Casimir inequalities for the spin-(2, ½, 2) Heisenberg chain of linked isosceles triangles

Each cell n ∈ ℤ has spins aₙ, bₙ and cₙ of lengths 2, ½ and 2 (ħ = 1), and

H = Σₙ [4 (aₙ·bₙ + bₙ·cₙ) + 2 aₙ·cₙ + 3 cₙ·aₙ₊₁].

Bound the ground-state energy per cell, e, in exact rationals by adding angular momenta.

Bounds and percentage ranges are rounded outwards (lower ends down, upper ends up), but a fraction's decimal after ≈ is rounded to the nearest. The gap and percentages come from the printed bounds.

Averaged over n, let x = ⟨aₙ·bₙ + bₙ·cₙ⟩/2, y = ⟨aₙ·cₙ⟩ and z = ⟨cₙ·aₙ₊₁⟩, so that e = 8x + 2y + 3z. A block here is two groups of spins, with one coupling inside each and one between them. The pairs in a group of total length A add up to [A(A + 1) − Σs(s + 1)]/2, and groups of lengths A ≥ B have a scalar product in [−B(A + 1), AB]. A block's lowest level, averaged over its images under the lattice's symmetries, is a linear inequality on the means, and a linear program combines these.

Single bonds give x ≥ −3/2, y ≥ −6 and z ≥ −6, so e ≥ −12 − 12 − 18 = −42.

Blocks of three spins:
- With a₁ + c₁ of length 0, 1, 2, 3 or 4, 4 b₁·(a₁ + c₁) + a₁·c₁ is at least −6, −9, −9, −8 or −6, so 8x + y ≥ −9 (the last optimum had −18).
- c₁·(a₁ + a₂) ≥ −2×(4 + 1), so y + z ≥ −10 (was −12).
Then e = (8x + y) + (y + z) + 2z ≥ −9 − 10 − 12 = −31. An optimal point is x = −5/8, y = −4, z = −6. Such blocks of four, five or six gain nothing in x, y and z alone.

Bring in the uncoupled p = ⟨bₙ·aₙ₊₁ + cₙ·bₙ₊₁⟩/2, which must cancel in the end:
- With b₁ + c₁ of length 3/2 or 5/2, (a₁ + a₂)·(b₁ + c₁) + 2 b₁·c₁ is at least −15/2 − 3 = −21/2 or −25/2 + 2 = −21/2, so 3x + y + z + p ≥ −21/2.
- With c₁ + a₂ of length 0, 1, 2, 3 or 4, −2 b₁·(c₁ + a₂) + c₁·a₂ is at least −6, −6, −5, −3 or 0, so −2x + z − 2p ≥ −6.
Then e = (2/3)(8x + y) + (4/3)(3x + y + z + p) + (2/3)(−2x + z − 2p) + z ≥ −6 − 14 − 4 − 6 = −30. An optimal point is x = −3/4, y = −3, z = −6, p = 3/4.

Bring in the uncoupled q = ⟨aₙ·aₙ₊₁ + cₙ·cₙ₊₁⟩/2 and r = ⟨cₙ·aₙ₊₂⟩, which must cancel in the end:
- With a₁ + c₁ of length 0, 1, 2, 3 or 4, 6 b₁·(a₁ + c₁) + a₁·c₁ is at least −6, −11, −12, −12 or −11, so 12x + y ≥ −12.
- Of the 10 choices of length for a₁ + a₂ and b₁ + c₁, 8 (a₁ + a₂)·(b₁ + c₁) + 3 a₁·a₂ + 16 b₁·c₁ is least at (3, 3/2), (4, 3/2) and (4, 5/2), the first giving −48 + 0 − 24 = −72, so 24x + 8y + 8z + 8p + 3q ≥ −72.
- Of the 25 choices of length for b₂ + c₂ + a₃ and c₁ + a₂, −4 (c₁ + a₂)·(b₂ + c₂ + a₃) + 5 (b₂·c₂ + b₂·a₃ + c₂·a₃) + 2 c₁·a₂ is least at (½, 0), (½, 1) and (5/2, 4), the first giving 0 − 30 − 12 = −42, so x − 4y + 7z + p − 8q − 4r ≥ −42.
- (b₁ + c₁ + a₂)² ≥ 3/4 (spin ½ or more) puts its three pairs' sum at or above (3/4 − 3/4 − 2×6)/2, so x + z + p ≥ −6.
- With a₁ + b₁ of length 3/2 or 5/2, −5 a₂·(a₁ + b₁) + 4 a₁·b₁ is at least −15 − 6 = −21 or −25 + 4 = −21, so 4x − 5p − 5q ≥ −21.
- With c₁ + a₃ of length 0, 1, 2, 3 or 4, −4 b₂·(c₁ + a₃) + c₁·a₃ is at least −6, −7, −7, −6 or −4, so −8p + r ≥ −7.
Then e = (132/2029)(12x + y) + (564/2029)(24x + 8y + 8z + 8p + 3q) + (293/4058)(x − 4y + 7z + p − 8q − 4r) + (1099/4058)(x + z + p) + (104/2029)(4x − 5p − 5q) + (586/2029)(−8p + r) ≥ −1584/2029 − 40608/2029 − 6153/2029 − 3297/2029 − 2184/2029 − 4102/2029 = −57928/2029 ≈ −28.5500.

All two-group blocks of up to six among seven consecutive spins (ordered a₁, b₁, c₁, a₂, …), with 12 unknowns, give e ≥ −28.5052 from 10 inequalities, a separate certificate that is not printed. The uncoupled p, q and r were picked with hindsight, by trying subsets of the means in this program's certificate.

From above, take products of blocks in which two groups at full length are coupled to their least total spin. The projection theorem gives the moments, and a bond between blocks has their product. Periods of 1, 2 and 3 cells were searched.
- Single spins, repeated every cell: point a₁ up and b₁, c₁ down. Then x = (−1 + 1)/2 = 0, y = −4 and z = −4, so e ≤ −20.
- Pairs, repeated every two cells: couple a₁ with b₁ to total spin 3/2, pointing up, so that ⟨a₁·b₁⟩ = −3/2, ⟨aᶻ₁⟩ = 9/5 and ⟨bᶻ₁⟩ = −3/10; likewise c₂ with b₂, pointing down; point a₂ up and c₁ down. Then x = (−2×3/2 + 2×3/5)/4 = −9/20, y = −18/5 and z = (−4 − 81/25)/2 = −181/50, so e ≤ −1083/50 = −21.66.
- Up to five spins, repeated every two cells: couple b₁ + a₂ (spin 5/2) with c₁ + b₂ (spin 5/2) to a singlet, so that, for example, ⟨b₁·b₂⟩ = −7/20, ⟨c₁·a₂⟩ = −28/5 and ⟨b₁·c₁⟩ = −7/5; couple c₂ with a₃ to a singlet, so that ⟨c₂·a₃⟩ = −6. Then x = (2×0 − 2×7/5)/4 = −7/10, y = 0 and z = (−28/5 − 6)/2 = −29/5, so e ≤ −23.

Numerically, weighted clusters of 7 spins certify e ≥ −26.677 (0.4 s for the best cluster tried), and a matrix-product state of bond dimension 32 certifies e ≤ −26.144 (2 s). The gap between the rational bounds −28.5052 (from all two-group blocks) and −23 is 5.51, about 21% of |e| ≈ 26.144. By the numerical bounds, the rational lower bound's own error is 33 to 43% of that gap.

The matrix-product state has x = −0.538, y = −3.269, z = −5.101, p = 0.396, q = 2.480 and r = −2.236 (uncertified). Its excess over −57928/2029 is the sum of each inequality's slack times its multiplier:

inequality | slack | multiplier | product
12x + y ≥ −12 | 2.275 | 132/2029 | 0.148
24x + 8y + 8z + 8p + 3q ≥ −72 | 2.736 | 564/2029 | 0.761
x − 4y + 7z + p − 8q − 4r ≥ −42 | 8.331 | 293/4058 | 0.602
x + z + p ≥ −6 | 0.757 | 1099/4058 | 0.205
4x − 5p − 5q ≥ −21 | 4.468 | 104/2029 | 0.229
−8p + r ≥ −7 | 1.596 | 586/2029 | 0.461

These products, from the rounded means, add up to 2.406.

With coupling J on the z bonds, e = 8x + 2y + Jz. Keep to coupled pairs. Other blocks then matter too:
- (a₁ + b₁ + c₁)² ≥ 3/4 (spin ½ or more) puts its three pairs' sum at or above (3/4 − 2×6 − 3/4)/2, so 2x + y ≥ −6.

J | optimal x, y, z | e ≥
0 to 1 | −1/2, −5, −5 | −14 − 5J
1 to 16 | −5/8, −4, −6 | −13 − 6J